A two-dimensional donor with Rashba and Dresselhaus couplings, in an in-plane Zeeman field

In effective atomic units, H = ½p² + ½σ_xp_y − 2.5σ_yp_x − σ_x − 1/r, with Pauli matrices σ. The Rashba and Dresselhaus constants are 1.5 and −1, with x along [110]. Enclose E, the lowest level with odd parity under x → −x combined with σ_x, in the 2D continuum.

Bounds, including intermediate ones, are rounded outwards (lower ones down, upper ones up). Gaps and percentages come from the printed numbers.

Without the attraction, H₀ has the lowest band ½p² − √((½p_y − 1)² + (2.5p_x)²). At its minimum the spin makes an angle with the field whose cosine is 1/6, and the energy is E₀ = −2.5²/2 − 1²/12 = −77/24. Below, a label (m, spin) stands for its normalized projection on the mirror sector, so that m = 0 with ↑ has the spinor (|↑⟩ − |↓⟩)/√2.

Absorbing the coupling into a matrix gauge field costs at most (0.25 + 6.25)/2, so the diamagnetic inequality gives E ≥ −2 − 3.25 − 1 = −6.25. Giving 0.22p² to the attraction puts its lowest level in this sector, n = 1/2, at −2/0.44. Then the band of H₀ − 0.22p² starts at −2.5²/1.12 − 0.56·1²/12 ≥ −5.628. Together, E ≥ −10.174. From above, the trial function e^(−λr) with n, m, spin = 1/2, 0, ↑ has ⟨H⟩ = 0.5λ² − 2λ + 1, and λ = 2 gives E ≤ −1.

To prove E ≥ ε, show that H − ε has no negative eigenvalue. For a share t of the kinetic energy, write H − ε = [t(p² + λ²)/2 − 1/r] + W. The bracket is diagonal in the Sturmians, which are Coulomb functions with the common exponent λ and ⟨1/r⟩ = 1. Its entries are tλn − 1, with n = radial nodes + |m| + ½, so only the first few are negative. If W ≥ 0, then W ≥ WP(PWP)⁻¹PW for any projector P (Aronszajn), and with P on a few Sturmians that leaves a finite matrix. For one function φ, with w = ⟨s, Wφ⟩ on each Sturmian s, the determinant changes sign, so that one negative eigenvalue is lifted, if ⟨φ, Wφ⟩ + Σw²/(tλn − 1) < 0. Sturmians left out of a table have w = 0.

Take t = 0.31, λ = 3.5 and ε = −6.5. Then the band of H₀ − 0.155p² starts at −2.5²/1.38 − 0.69·1²/12 ≥ −4.58649. That is at least ε + tλ²/2 = −4.60125, so W ≥ 0. For the single Sturmian φ with n, m, spin = 1/2, 0, ↑,
  Wφ = [1.2075/r + 0.375 + ½σ_xp_y − 2.5σ_yp_x − σ_x]φ.
The table has each operator's element between s and φ at λ = 1. By scaling, w is their sum with the weights 0.375/3.5 ≈ 0.10714, 0.5, −2.5 and −1/3.5 ≈ −0.28571, plus 1.2075 for s = φ.
s (n, m, spin) | overlap | σ_xp_y | σ_yp_x | σ_x | w | tλn − 1 | w²/(tλn − 1)
1/2, 0, ↑ | 1/2 | 0 | 0 | −1/2 | 1.404 | −0.4575 | −4.309
3/2, 0, ↑ | −1/2 | 0 | 0 | 1/2 | −0.1964 | 0.6275 | 0.06147
3/2, 1, ↑ | 0 | −√2/4 | −√2/4 | 0 | 0.7071 | 0.6275 | 0.7968
3/2, 1, ↓ | 0 | √2/4 | −√2/4 | 0 | 1.061 | 0.6275 | 1.794
The last column and ⟨φ, Wφ⟩ = 1.404 add up to −0.25 < 0. That lifts the bracket's only negative entry, so E ≥ −6.5.

A mixture φ = Σ c·s does better, at t = 0.27, λ = 3 and ε = −5.69. Then the band of H₀ − 0.135p² starts at −2.5²/1.46 − 0.73·1²/12 ≥ −4.34166. That covers ε + tλ²/2 = −4.475. With ⟨X⟩ for ⟨s, Xφ⟩ at λ = 3,
  w = ⟨s, Wφ⟩ = 2.19·n·c + 1.19⟨1⟩ + 0.5⟨σ_xp_y⟩ − 2.5⟨σ_yp_x⟩ − ⟨σ_x⟩.
s (n, m, spin) | c | ⟨1⟩ | ⟨σ_xp_y⟩ | ⟨σ_yp_x⟩ | ⟨σ_x⟩ | w | tλn − 1 | w²/(tλn − 1)
1/2, 0, ↑ | 15 | 2.333 | −0.3536 | 2.475 | −2.333 | 15.17 | −0.595 | −386.8
3/2, 0, ↑ | 1 | −2.000 | 0 | 0 | 2.000 | −1.095 | 0.215 | 5.577
3/2, 1, ↑ | −3 | −1.5000 | −5.3033 | −5.3033 | −2.0000 | 0.9666 | 0.215 | 4.346
3/2, 1, ↓ | −4 | −2.000 | 5.303 | −5.303 | −1.500 | 1.889 | 0.215 | 16.60
5/2, 0, ↑ | 0 | −0.3333 | 0.3536 | −2.475 | 0.3333 | 5.634 | 1.025 | 30.97
5/2, 1, ↑ | 0 | 0.8660 | −0.6124 | −0.6124 | 1.155 | 1.100 | 1.025 | 1.2
5/2, 1, ↓ | 0 | 1.155 | 0.6124 | −0.6124 | 0.8660 | 2.346 | 1.025 | 5.369
5/2, 2, ↑ | 0 | 0 | −3.464 | −3.464 | 0 | 6.928 | 1.025 | 46.83
5/2, 2, ↓ | 0 | 0 | −2.598 | 2.598 | 0 | −7.794 | 1.025 | 59.26
Here Σ cw = 216.0 and the last column sums to −216.6. Their total is negative, so E ≥ −5.69.

Now P takes all Sturmians with n ≤ N. The upper bound is Rayleigh–Ritz's in the same shells, with its own λ, and both are checked in interval arithmetic.
N | functions | λ | t | lower | upper | gap/binding | seconds, given λ
1/2 | 1 | 3.5 | 0.31 | −6.5 | −1.0 | 3.1 | 0.01
3/2 | 4 | 3.5 | 0.23 | −5.60 | −4.04 | 0.87 | 0.009
5/2 | 9 | 3 | 0.23 | −5.20 | −4.72 | 0.27 | 0.01
9/2 | 25 | 3 | 0.215 | −5.020 | −4.978 | 0.023 | 0.01
13/2 | 49 | 3 | 0.213 | −5.0041 | −5.0007 | 0.0019 | 0.02
19/2 | 100 | 3 | 0.213 | −5.002813 | −5.002744 | 3.8e-5 | 0.04
27/2 | 196 | 3 | 0.21 | −5.00278553 | −5.00278518 | 2.0e-7 | 0.08
The binding energy obeys 1.79445184 ≤ E₀ − E ≤ 1.79445220, and relative gaps use its lower end. The earlier lower bounds fall short of the best upper one by 70% (diamagnetic inequality), 288% (shared kinetic energy), 83% (one-function projection) and 38% (mixture).

Perturbation theory from −2 adds 1 at first order, and −3.25 (|m| = 1) at second order. Its total, −4.250, is above the best upper bound by 42% of the binding energy.

Keeping only the lowest angular momenta, at N = 19/2 and the same λ, with t searched afresh:
max abs(m) | its weight in ψ at N = 27/2 (uncertified) | lower | upper
0 | 0.4174 | −6.5 | −1.0
1 | 0.4326 | −5.57 | −4.24
2 | 0.1021 | −5.16 | −4.82
3 | 0.0365 | −5.051 | −4.955
4 | 0.0081 | −5.014 | −4.990

The best Ritz function's moments (uncertified), with the first trial's in brackets, are ⟨1/r⟩ ≈ 3.58 (4.00), ⟨r⟩ ≈ 0.551 (0.500), ⟨σ_xp_y⟩ ≈ −0.109 (0), ⟨σ_yp_x⟩ ≈ 2.60 (0) and ⟨σ_x⟩ ≈ −0.0573 (−1.00).

Other levels, bounded the same way:
sector | level | lower | upper | level − E ≥ | ≤
even mirror parity | 1 | −5.5059 | −5.5058 | −0.5032 | −0.5030

Varying the Zeeman field:
Zeeman field | E₀ | binding at least | at most
0 | −3.125 | 2.0345 | 2.0346
0.5 | −151/48 | 1.9105 | 1.9107
1 | −77/24 | 1.7944 | 1.7945
2 | −83/24 | 1.5873 | 1.5875
4 | −107/24 | 1.2463 | 1.2465